Consistent marginals for the spin-½ XX chain

Each site n ∈ ℤ has a spin Sₙ of length ½ (ħ = 1), and

H = Σₙ [−(SˣₙSˣₙ₊₁ + SʸₙSʸₙ₊₁)].

Bound the ground-state energy per site, e, by requiring a cluster's density matrix to look translation invariant.

Gaps and percentages come from the printed, rounded numbers.

On S₁…S₆, sharing each term equally among its copies gives

K = −(1/5) (Sˣ₁Sˣ₂ + Sʸ₁Sʸ₂ + Sˣ₂Sˣ₃ + Sʸ₂Sʸ₃ + Sˣ₃Sˣ₄ + Sʸ₃Sʸ₄ + Sˣ₄Sˣ₅ + Sʸ₄Sʸ₅ + Sˣ₅Sˣ₆ + Sʸ₅Sʸ₆),

whose translates add up to H. The sectors of K begin at −0.3494 for total Sᶻ = 0 (20 states), −0.305 for ±1 (15), −0.180 for ±2 (6) and 0 for ±3 (1). The lowest is a root of 1000λ³ + 100λ² − 90λ − 1. So e ≥ −0.3494 (bounds are verified and rounded outwards). Averaged over translations, the true state has the same reduced density matrix (marginal) on S₁…S₅ and S₂…S₆, and minimizing ⟨K⟩ under that condition raises the bound to −1/3. To see what matters, each row below requires one more operator to have the same mean on all its copies in the cluster. Each was picked for its gain and simplicity, from up to 13 tried at that step.

operator | copies' means in the previous optimal density matrix | e ≥ | part of the full gain so far
SˣₙSˣₙ₊₁ + SʸₙSʸₙ₊₁ | 0.44, 0.24, 0.39, 0.24, 0.44 | −1/3 | 100%

The multipliers of these conditions add terms that cancel between translates. Rounded, they give the certificate

K′ = −(1/12) (Sˣ₁Sˣ₂ + Sʸ₁Sʸ₂) − 0.25 (Sˣ₂Sˣ₃ + Sʸ₂Sʸ₃) − (1/3) (Sˣ₃Sˣ₄ + Sʸ₃Sʸ₄) − 0.25 (Sˣ₄Sˣ₅ + Sʸ₄Sʸ₅) − (1/12) (Sˣ₅Sˣ₆ + Sʸ₅Sʸ₆).

The sectors of K′ begin at −1/3 for total Sᶻ = 0, −0.319 for ±1, −0.235 for ±2 and 0 for ±3. So e ≥ −1/3.

On S₁…S₇, equal shares give −0.33562, and equal marginals on S₁…S₆ and S₂…S₇ give −0.32665.

operator | copies' means in the previous optimal density matrix | e ≥ | part of the full gain so far
SˣₙSˣₙ₊₁ + SʸₙSʸₙ₊₁ | 0.41, 0.27, 0.33, 0.33, 0.27, 0.41 | −0.32665 | 100%

Rounded, the multipliers of these conditions give

K″ = −0.08 (Sˣ₁Sˣ₂ + Sʸ₁Sʸ₂) − 0.18 (Sˣ₂Sˣ₃ + Sʸ₂Sʸ₃) − 0.24 (Sˣ₃Sˣ₄ + Sʸ₃Sʸ₄) − 0.24 (Sˣ₄Sˣ₅ + Sʸ₄Sʸ₅) − 0.18 (Sˣ₅Sˣ₆ + Sʸ₅Sʸ₆) − 0.08 (Sˣ₆Sˣ₇ + Sʸ₆Sʸ₇).

The sectors of K″ begin at −0.326691 for total Sᶻ = ±½, −0.292 for ±3/2, −0.193 for ±5/2 and 0 for ±7/2. So e ≥ −0.32670. The last row's −0.32665 uses the multipliers before rounding, in a separate certificate.

Matrix-product states of bond dimension χ give e ≤ −0.312 (χ = 2), −0.3174 (χ = 4), −0.3181 (χ = 8), −0.3182 (χ = 16) and −0.3183 (χ = 32). The best product state found has −0.2500, so the correlation energy is about 0.0683. The table's three lower bounds impose no condition, equal means for the terms of H, and equal marginals. The gap from the third to −0.3183 is given relative to the correlation energy.

cluster | states | no condition | terms of H | marginals | gap | time
S₁S₂ | 4 | −0.5 | −0.5 | −0.5 | 266% | 0.01 s
S₁S₂S₃ | 8 | −0.354 | −0.354 | −0.354 | 52% | 0.01 s
S₁…S₄ | 16 | −0.373 | −0.354 | −0.354 | 52% | 0.3 s
S₁…S₅ | 32 | −0.342 | −1/3 | −1/3 | 22% | 0.03 s
S₁…S₆ | 64 | −0.3494 | −1/3 | −1/3 | 22% | 0.04 s
S₁…S₇ | 128 | −0.33562 | −0.32665 | −0.32665 | 12% | 0.1 s
S₁…S₈ | 256 | −0.340 | −0.32665 | −0.32665 | 12% | 1 s

Hence −0.32665 ≤ e ≤ −0.3183. The lower bound comes from the marginals on S₁…S₇, by a separate certificate that is not printed. On S₁…S₈, operators outside H add nothing to the digits of −0.32665.

uncertified mean | optimum on 6 spins | on 8 | trial state
SˣₙSˣₙ₊₁ + SʸₙSʸₙ₊₁ | 0.333 | 0.327 | 0.318

The optimum has entropy under 0.01 bits on S₁…S₆ but 1.00 on S₁…S₅, a drop that no translation-invariant state can have. On S₁…S₈ the drop is 1.0 bits.